Ising model on the strained kagome lattice: how to share the energy among clusters

The infinite strained kagome lattice has sites (1,−1), (1,1) of type A and (2,0) of type B, repeated with periods (4,0) and (2,2), with metric R² = x² + 4y². Each site has a spin σ = ±1, and H = Σ J σᵢσⱼ − Σ h σᵢ, counting each pair once, with couplings labelled by symmetry class.

class | R² | example | pairs per site
1 | 4 | (−1,1) to (1,1), A–A | 2/3
2 | 5 | (1,1) to (2,0), A–B | 4/3
3 | 13 | (1,1) to (−2,0), A–B | 4/3

Bound the ground-state energy per site, E₀, for (J₁, J₂, J₃, h) = (6, −4, 6, 7), (10, −4, −1, 4) and (3, 1, −1, 4).

With spatial averages M = ⟨σ⟩ and C = ⟨σᵢσⱼ⟩, the energy per site is E = (2/3)J₁C₁ + (4/3)J₂C₂ + (4/3)J₃C₃ − (2/3)hM_A − (1/3)hM_B. If a cluster's energy ε averages to E over its symmetry images, then E₀ ≥ min ε. Equal shares divide each coefficient by the number of such terms in the cluster. Optimized shares, from a linear program, move weight between terms that are congruent under the lattice's symmetries. Consistent marginals also allow differences of congruent products that are not in H, which average to zero too. Every bound is checked exactly on all states. The clusters need not be nested, and a site's letter also stands for its value.

sites | cluster | terms in M_A, M_B, C₁, C₂, C₃ | states up to symmetry
4 | a (−2,0), b (2,0), c (−1,1), d (1,1) | 2, 2, 1, 2, 2 | 10
6 | a (−1,−1), b (1,−1), c (−2,0), d (2,0), e (−1,1), f (1,1) | 4, 2, 2, 4, 4 | 24
8 | a (0,−2), b (−1,−1), c (1,−1), d (−2,0), e (2,0), f (−1,1), g (1,1), k (0,2) | 4, 4, 2, 8, 4 | 84
9 | a (−1,−1), b (1,−1), c (−2,0), d (2,0), e (−3,1), f (−1,1), g (1,1), k (3,1), l (0,2) | 6, 3, 4, 8, 6 | 272
12 | a (0,−2), b (−3,−1), c (−1,−1), d (1,−1), e (3,−1), f (−2,0), g (2,0), k (−3,1), l (−1,1), m (1,1), o (3,1), p (0,2) | 8, 4, 6, 12, 8 | 1104

The 4-site cluster can be checked by hand. The table below lists its states up to symmetry, with their sums of the terms in M_A, M_B, C₁, C₂, C₃, and their energies.
For (6, −4, 6, 7), equal shares for (M_A, M_B, C₁, C₂, C₃) are (−7/3, −7/6, 4, −8/3, 4), which gives ε₁ ≥ −52/3.
For (10, −4, −1, 4), equal shares are (−4/3, −2/3, 20/3, −8/3, −2/3), which gives ε₂ ≥ −32/3.
For (3, 1, −1, 4), equal shares are (−4/3, −2/3, 2, 2/3, −2/3), which gives ε₃ ≥ −14/3.

abcd | sums of its terms | 6ε₁ | 3ε₂ | 3ε₃
++++ | 2, 2, 1, 2, 2 | −2 | −12 | −6
+++− | 0, 2, −1, 0, 0 | −38 | −24 | −10
++−− | −2, 2, 1, −2, −2 | 22 | 44 | 10
+−++ | 2, 0, 1, 0, 0 | −4 | 12 | −2
+−+− | 0, 0, −1, 2, −2 | −104 | −32 | 2
+−−+ | 0, 0, −1, −2, 2 | 56 | −8 | −14
+−−− | −2, 0, 1, 0, 0 | 52 | 28 | 14
−−++ | 2, −2, 1, −2, −2 | −6 | 36 | 2
−−+− | 0, −2, −1, 0, 0 | −10 | −16 | −2
−−−− | −2, −2, 1, 2, 2 | 82 | 12 | 18

For (6, −4, 6, 7), take σ = −1 only where x ≡ 0, 1, 2 mod 6 (9-site cell). Its moments (M_A, M_B, C₁, C₂, C₃) are (1/3, −1/3, −1/3, 1/3, −1), so E₀ ≤ −107/9. The table gives a lowest state of each cluster under equal shares, and its lower bounds. Gaps, in brackets, are relative to the ordering energy (a uniformly random configuration’s energy minus this one’s), 107/9. Consistent marginals gain nothing over optimized shares on these clusters. An entry “same” repeats the bound to its left.

sites | lowest state | equal | optimized
4 | +−+− | −52/3 (46%) | same
6 | +−+−+− | −52/3 (46%) | same
8 | ++−+−+−+ | −95/6 (33%) | −107/9
9 | +−+−++−+− | −121/9 (13%) | −107/9
12 | −++−++−++−+− | −221/18 (3.3%) | −107/9

So E₀ = −107/9. On 8 sites equal shares pick ++−+−+−+, which, averaged over the cluster's symmetries, gives ⟨bd⟩ = 1 but ⟨ab⟩ = 0, although these are congruent.

For (10, −4, −1, 4), take σ = −1 only where x + y ≡ 0 mod 4 (3-site cell). Its moments are (0, 1, −1, 0, 0), so E₀ ≤ −8. Gaps, in brackets, are relative to the ordering energy, 8. Consistent marginals gain nothing over optimized shares on these clusters.

sites | lowest state | equal | optimized
4 | +−+− | −32/3 (33%) | same
6 | +−+−+− | −32/3 (33%) | same
8 | ++−+−+−+ | −26/3 (8.3%) | −8
9 | +−+−+−+−+ | −76/9 (5.6%) | −8
12 | ++−+−+++−+−+ | −8 | same

So E₀ = −8.

For (3, 1, −1, 4), take σ = −1 only where x ≡ 0 mod 3 (9-site cell). Its moments are (1/3, 1/3, −1/3, −1/3, 1), so E₀ ≤ −34/9. Gaps, in brackets, are relative to the ordering energy, 34/9. Consistent marginals gain nothing over optimized shares on these clusters.

sites | lowest state | equal | optimized
4 | +−−+ | −14/3 (24%) | same
6 | +−−++− | −14/3 (24%) | same
8 | ++−−++−+ | −14/3 (24%) | −34/9
9 | +−−+++−++ | −13/3 (15%) | −34/9
12 | +++−+−+++−++ | −40/9 (18%) | −34/9

So E₀ = −34/9.

The linear programs for the two largest clusters took 0.1 s on 9 sites and 0.4 s on 12 sites.